Is FHI⁻ linear or bent?

Let ρ be the departure of the F–H–I angle of FHI⁻ from 180°, in radians, and model the bend as motion in a whole plane with radius ρ. In cm⁻¹,

H = −35.3∇² + V, V = 3135ρ² − 460ρ⁴ + 159ρ⁶.

V was fitted to CCSD(T)/def2-TZVPPD energies along a relaxed scan, cut at ρ = 0.8 to suit the fit (rms error 2 cm⁻¹), and K = 35.3 comes from the mass-weighted length of that path's inner part; the rounded numbers define H. Its levels E(n, ℓ) have n radial nodes and angular momentum ℓ. Bound γ = 1 − 4[E(0,1) − E(0,0)]/[E(1,0) − E(0,0)], which is −1 for a harmonic linear molecule and +1 for a rigidly bent one. All claims are about this model, not about experiment.

Bounds, including derived ones, are rounded outwards (lower ones down, upper ones up). Slacks come from the printed numbers.

V is lowest at 180°, with harmonic quantum 2√(35.3·3135) = 665.3. Put t = ρ². The uncertainty relation in sector ℓ is ⟨−∇²⟩⟨t⟩ ≥ (ℓ + 1)², so a line under V(t) gives a bound. V exceeds its tangent at t = b by (−460 + 318b + 159t)(t − b)², which is nonnegative only for b ≥ 1.44. For ℓ = 0, b = 1.447 gives −0.31 + 2√(35.3·2802.5069), so E(0,0) ≥ 628. For ℓ = 1, b = 1.45 gives −2.31 + 4√(35.3·2803.8925), so E(0,1) ≥ 1256. For ℓ = 2, b = 1.45 gives −2.31 + 6√(35.3·2803.8925), so E(0,2) ≥ 1885.

From above, the radial function ρ^p exp(−kt) has ⟨tʲ⟩ = (p + 1)…(p + j)/(2k)ʲ and kinetic energy 2Kk(1 + ℓ²/p), or 2Kk at ℓ = 0. For ℓ = 0, p = 0 and k = 4.59 give kinetic energy 324.0540 and ⟨V⟩ = 341.5033 − 10.9170 + 1.2332, so E(0,0) ≤ 655.874. For ℓ = 1, p = 1 and k = 4.53 give kinetic energy 639.6360 and ⟨V⟩ = 692.0530 − 33.6243 + 5.1313, so E(0,1) ≤ 1303.196. For ℓ = 2, p = 2 and k = 4.49 give kinetic energy 950.9820 and ⟨V⟩ = 1047.3274 − 68.4520 + 13.1741, so E(0,2) ≤ 1943.032.

Barta's bound, the least local energy Hψ/ψ of a nodeless radial function, can follow the shape of V. The function exp(−3.5082t)(1 + 0.277t)^(−4.1) has local energy

(655.719 + 364.336t + 40.381t² + 11.3647t³ + 52.7907t⁴ + 12.1999t⁵)/(1 + 0.277t)²,

which dips to 655.719 at t = 0 and 655.713 at t = 0.19. The table gives its minimum, checked by Sturm's theorem, and each bound's slack, which is its distance to the opposite bound in the last row of the final table, relative to the zero-point energy 655.9.

ℓ | Barta's function | bound | slack | slack of the tangent | slack from above
0 | exp(−3.5082t)(1 + 0.277t)^(−4.1) | 655.71 | 0.022% | 4.2% | 0.0033%
1 | ρ exp(−3.613t)(1 + 0.303t)^(−3.3) | 1302.64 | 0.078% | 7.2% | 0.0070%
2 | ρ² exp(−4.079t)(1 + 0.613t)^(−0.83) | 1942.61 | 0.055% | 8.8% | 0.0094%

E(1,0) has a node, so Barta's bound does not reach it. Write V = −38.25 + 2828.25ρ² + (17 + 159ρ²)(ρ² − 1.5)², and replace the square of R = ρ² − 1.5 by RPR ≤ R², where P projects on N states of the oscillator in front (and likewise for ρR, with ρ times those states), as Bazley and Fox do. That lowers every level and leaves a finite matrix. With Ritz values from above, in N + 2 states:

N | E(0,0) | E(0,1) | E(0,2) | E(1,0) | γ | time
1 | [655.02, 655.86] | [1301.1, 1303.2] | [1939.4, 1943.0] | [1877, 1936] | [−1.13, −1.01] | 10 ms
2 | [655.8504, 655.8522] | [1303.1477, 1303.1503] | [1942.9691, 1942.9708] | [1931.9, 1935.7] | [−1.0291, −1.0230] | 10 ms
3 | [655.85201, 655.85214] | [1303.1498, 1303.1503] | [1942.9700, 1942.9708] | [1935.6194, 1935.6214] | [−1.02318, −1.02316] | 20 ms
4 | [655.85213, 655.85214] | [1303.1501, 1303.1503] | [1942.9706, 1942.9708] | [1935.6205, 1935.6214] | [−1.02318, −1.02317] | 20 ms

So in this model FHI⁻ is close to the linear limit. E(1,0) − E(0,2), which is zero for an oscillator, lies in [−7.3503, −7.3492].

Gaps and ratios use the printed bounds unless stated. Intermediate decimals and uncertified values are each rounded from full precision. The verdict uses the row N = 4.